The band edge of a layered potential

(a) A particle on the line has H = −d²/dx² + V (ħ²/2m = 1). V is periodic, and each period has layers of widths w = (1/4, 1/4, 1/4, 1/2) and heights h = (0, 2, 8, 2). Enclose the bottom E₀ of the spectrum.
(b) As in (a), with h = (0, 6, 8, 2).
(c) As in (a), with h = (0, 16, 8, 2).

Bounds are rounded outwards (lower ones down, upper ones up), the free gap is rounded down, and the rank-one test's sum is rounded up. Percentages come from the rounded numbers as printed.

(a) The bottom belongs to a periodic function, and H ≥ V + W′ − W² for any W. The mean of V is μ = (1/2 + 2 + 1)/(5/4) = 14/5, an upper bound. With W′ = μ − V, W passes the interfaces at 0, 7/10, 9/10, −2/5, 0 plus a constant, so centring it gives E₀ ≥ 14/5 − (13/20)² = 951/400 = 2.3775.

On one period −d²/dx² ≥ Δ(1 − |1⟩⟨1|), with Δ ≤ 4π²/(Σw)², the free gap, and |1⟩ the normalized constant. By Cauchy–Schwarz, H ≥ E if E < Δ and Σw/(h + Δ − E) ≤ Σw/Δ. Here 64π²/25 > 25 = Δ, and E = 63/25 passes the rank-one test: 25/2248 + 25/2448 + 25/3048 + 25/1224 ≤ 0.049961 ≤ 1/20. So E₀ ≥ 63/25 = 2.52.

For an upper bound let g be periodic with mean zero and g″ = V − μ, so that ∫Vg = −∫g′². At depth t in each layer, the first-order correction is
  g = 1/10 + t/5 − 7t²/5: ∫g′² = 19/1200, ∫g² = 299/128000
  g = 1/16 − t/2 − 2t²/5: ∫g′² = 109/1200, ∫g² = 187/384000
  g = −7/80 − 7t/10 + 13t²/5: ∫g′² = 43/1200, ∫g² = 1417/384000
  g = −1/10 + 3t/5 − 2t²/5: ∫g′² = 13/150, ∫g² = 11/6000
In all ∫g′² = 11/48, ∫g² = 641/76800 and ∫(V − μ)g² = 259/24000. So 1 + g gives E₀ ≤ 14/5 + (−11/48 + 259/24000)/(5/4 + 641/76800) < 2.6265.

So 2.5200 ≤ E₀ ≤ 2.6265, a gap of 61% of the depth below V's mean (0.174). Numerically (uncertified) E₀ ≈ 2.62570. On the same scale the lower bounds 2.3775 and 2.5200 miss it by 143% and 61%, and the upper bounds 2.8000 and 2.6265 by 100% and 0.46%.

(b) The mean of V is μ = (3/2 + 2 + 1)/(5/4) = 18/5, an upper bound. With W′ = μ − V, W passes the interfaces at 0, 9/10, 3/10, −4/5, 0 plus a constant, so centring it gives E₀ ≥ 18/5 − (17/20)² = 1151/400 = 2.8775.

Here 64π²/25 > 25 = Δ, and E = 13/4 passes the rank-one test: 1/87 + 1/111 + 1/119 + 2/95 ≤ 0.04996 ≤ 1/20. So E₀ ≥ 13/4 = 3.25.

At depth t in each layer, the first-order correction is
  g = 1/8 − 9t²/5: ∫g′² = 27/400, ∫g² = 281/128000
  g = 1/80 − 9t/10 + 6t²/5: ∫g′² = 39/400, ∫g² = 241/128000
  g = −11/80 − 3t/10 + 11t²/5: ∫g′² = 49/1200, ∫g² = 1643/384000
  g = −3/40 + 4t/5 − 4t²/5: ∫g′² = 8/75, ∫g² = 167/48000
In all ∫g′² = 5/16, ∫g² = 303/25600 and ∫(V − μ)g² = 79/8000. So 1 + g gives E₀ ≤ 18/5 + (−5/16 + 79/8000)/(5/4 + 303/25600) < 3.3602.

So 3.2500 ≤ E₀ ≤ 3.3602, a gap of 46% of the depth below V's mean (0.240). Numerically (uncertified) E₀ ≈ 3.35951. On the same scale the lower bounds 2.8775 and 3.2500 miss it by 201% and 46%, and the upper bounds 3.6000 and 3.3602 by 100% and 0.29%.

(c) The mean of V is μ = (4 + 2 + 1)/(5/4) = 28/5, an upper bound. With W′ = μ − V, W passes the interfaces at 0, 7/5, −6/5, −9/5, 0 plus a constant, so centring it gives E₀ ≥ 28/5 − (8/5)² = 76/25 = 3.04.

Here 64π²/25 > 25 = Δ, and E = 22/5 passes the rank-one test: 5/412 + 5/732 + 5/572 + 5/226 ≤ 0.04984 ≤ 1/20. So E₀ ≥ 22/5 = 4.4.

At depth t in each layer, the first-order correction is
  g = 3/16 − t/2 − 14t²/5: ∫g′² = 481/1200, ∫g² = 1163/384000
  g = −9/80 − 19t/10 + 26t²/5: ∫g′² = 277/1200, ∫g² = 5843/384000
  g = −21/80 + 7t/10 + 6t²/5: ∫g′² = 103/400, ∫g² = 2663/384000
  g = −1/80 + 13t/10 − 9t²/5: ∫g′² = 43/200, ∫g² = 2963/192000
In all ∫g′² = 53/48, ∫g² = 3119/76800 and ∫(V − μ)g² = 819/8000. So 1 + (5/6)g gives E₀ ≤ 28/5 + (−1855/1728 + 91/1280)/(5/4 + 3119/110592) < 4.816.

So 4.400 ≤ E₀ ≤ 4.816, a gap of 53% of the depth below V's mean (0.790). Numerically (uncertified) E₀ ≈ 4.8097. On the same scale the lower bounds 3.040 and 4.400 miss it by 224% and 52%, and the upper bounds 5.600 and 4.816 by 100% and 0.80%.